Completing the square for Li₃He₃H¹⁵⁺ as a piece of the simple cubic lattice

Nuclei 1–7, of charges 3, 1, 2, 3, 2, 3, 2, are fixed at (0,0,0), (0,0,1), (0,1,0), (0,1,1), (1,0,0), (1,0,1) and (1,1,1), in units of 0.5. An electron in ℝ³, at distances r₁, …, r₇ from them, has H = −½Δ − 3/r₁ − 1/r₂ − 2/r₃ − 3/r₄ − 2/r₅ − 3/r₆ − 2/r₇ in atomic units. We bound its ground energy E from below by an inequality that holds point by point.

Bounds are rounded outwards (lower ones down, upper ones up), and the proved floor on W also leaves a small margin. Gaps, and the percentages of them closed, come from the printed numbers.

For any real vector field F, ‖∇ψ + Fψ‖² ≥ 0 shows that E is at least the infimum of W = V + ½div F − ½|F|², V being H's potential. With unit vectors uᵢ pointing away from the nuclei, div uᵢ = 2/rᵢ. So F = 3u₁ + u₂ + 2u₃ + 3u₄ + 2u₅ + 3u₆ + 2u₇ cancels V exactly, but reaches |F| = 16 far away and proves only E ≥ −128.

The point group C₃v makes the sites within {1,4,6} and {3,5,7} equivalent. The distances are
site | to 1 | to 2 | to 3 | to 4 | to 5 | to 6 | to 7
1 | 0 | 0.5 | 0.5 | 0.707 | 0.5 | 0.707 | 0.866
2 | 0.5 | 0 | 0.707 | 0.5 | 0.707 | 0.5 | 0.707
3 | 0.5 | 0.707 | 0 | 0.5 | 0.707 | 0.866 | 0.707

Keep those cusps but let F = Σ fᵢuᵢ weaken with tᵢ = rᵢ/(rᵢ + 0.5). Then V + ½div F = Σ [(fᵢ − Zᵢ)/rᵢ + ½uᵢ·∇fᵢ], Zᵢ being the charges. Tuning the coefficients, and then searching among round ones nearby, gives
f₁ = 3 − 5.2t₁ − 6.7t₁² + 0.8t₁t₂ + 3.5t₁(t₃+t₅) + 3.3t₁(t₄+t₆) − 2.4t₁t₇,
f₂ = 1 − 2.8t₂ − 4.4t₂² + 1.2t₂(t₁+t₄+t₆) + 0.6t₂(t₃+t₅+t₇),
f₃ = 2 − 2.9t₃ − 6.5t₃² + 2.7t₃(t₁+t₄) + 0.3t₃t₂ + 1.7t₃(t₅+t₇) − 2.3t₃t₆,
and the others by symmetry. Far away every t is 1, so Σ fᵢ = 3×3.1 + (−0.8) + 3×(−0.6) = 6.7 and W = −22.445. At some nearer points, in floating point, with W from the two rounded columns before it:
point | all tᵢ | all fᵢ | V + ½div F | ½F² | W
centroid | 0.45 0.43 0.48 0.45 0.48 0.45 0.48 | 1.77 0.07 0.64 1.77 0.64 1.77 0.64 | −29.537 | 0.033 | −29.570
midway 1–2 | 0.33 0.33 0.53 0.53 0.53 0.53 0.60 | 2.52 0.46 0.31 1.44 0.31 1.44 0.31 | −25.171 | 3.588 | −28.759
midway 1–3 | 0.33 0.53 0.33 0.53 0.53 0.60 0.60 | 2.43 −0.32 1.32 1.29 0.27 1.32 0.26 | −25.182 | 3.056 | −28.238
midway 3–5 | 0.41 0.55 0.41 0.55 0.41 0.55 0.55 | 2.04 −0.42 0.99 1.41 0.99 1.41 0.41 | −25.482 | 3.866 | −29.348
midway 2–3 | 0.41 0.41 0.41 0.41 0.55 0.55 0.55 | 2.00 0.15 0.91 2.00 0.31 1.37 0.31 | −27.874 | 1.330 | −29.204
At a nucleus W stays finite, but can depend on the direction of approach: −26.41 ± 1.52 at 1, −26.00 ± 2.22 at 2 and −25.20 ± 2.90 at 3. The lowest value that a search finds is −29.616, at the distances 0.57, 0.80, 0.80, 0.97, 0.11, 0.57, 0.80 from the nuclei. Points prove nothing between them, so interval arithmetic covers space, up to symmetry, with about 100000 boxes, and proves W ≥ −29.63 in all of them and beyond. Hence E ≥ −29.63.

W is concave in the coefficients, so tuning them is a convex problem. The proved floors below come from unrounded coefficients, tuned with a penalty on their size and a margin far away to spare boxes; the last column is the optimum without those, on sample points and uncertified. If ten million boxes give no proof, the penalty is raised, and the table counts only the last try. Gaps are measured from the top of −28.736 ≤ E ≤ −28.720, which 14 Sturmian shells give in 1.5 s.
terms in fᵢ | coefficients | E ≥ | gap/(−E) | boxes | time | optimum
tᵢ | 3 | −40.3 | 40% | 3000 | 0.4 s | −40.1
up to tᵢ² | 6 | −39.5 | 38% | 20000 | 0.3 s | −39.1
up to tᵢ⁴ | 12 | −31.7 | 10% | 100000 | 0.7 s | −31.6
up to tᵢ², tᵢtⱼ | 16 | −29.57 | 3.0% | 200000 | 1.7 s | −29.50
up to tᵢ³, tᵢtⱼ | 19 | −29.08 | 1.3% | 1000000 | 8.3 s | −29.05
up to tᵢ⁴, tᵢtⱼ, tᵢ²tⱼ, tᵢtⱼ² | 42 | −28.84 | 0.42% | 8000000 | 40 s | −28.80

From the optimum −39.1, two more powers of tᵢ close 72% of the gap, and the products tᵢtⱼ instead close 92%. Leaving out one product and its symmetric partners lowers the optimum −29.50 to −29.66 for t₁t₃ (0.5 apart), but widens the fourth row's optimal gap by under a fifth for t₁t₂ (0.5 apart), t₁t₄ (0.707 apart), t₁t₇ (0.866 apart), t₂t₃ (0.707 apart) or t₃t₅ (0.707 apart).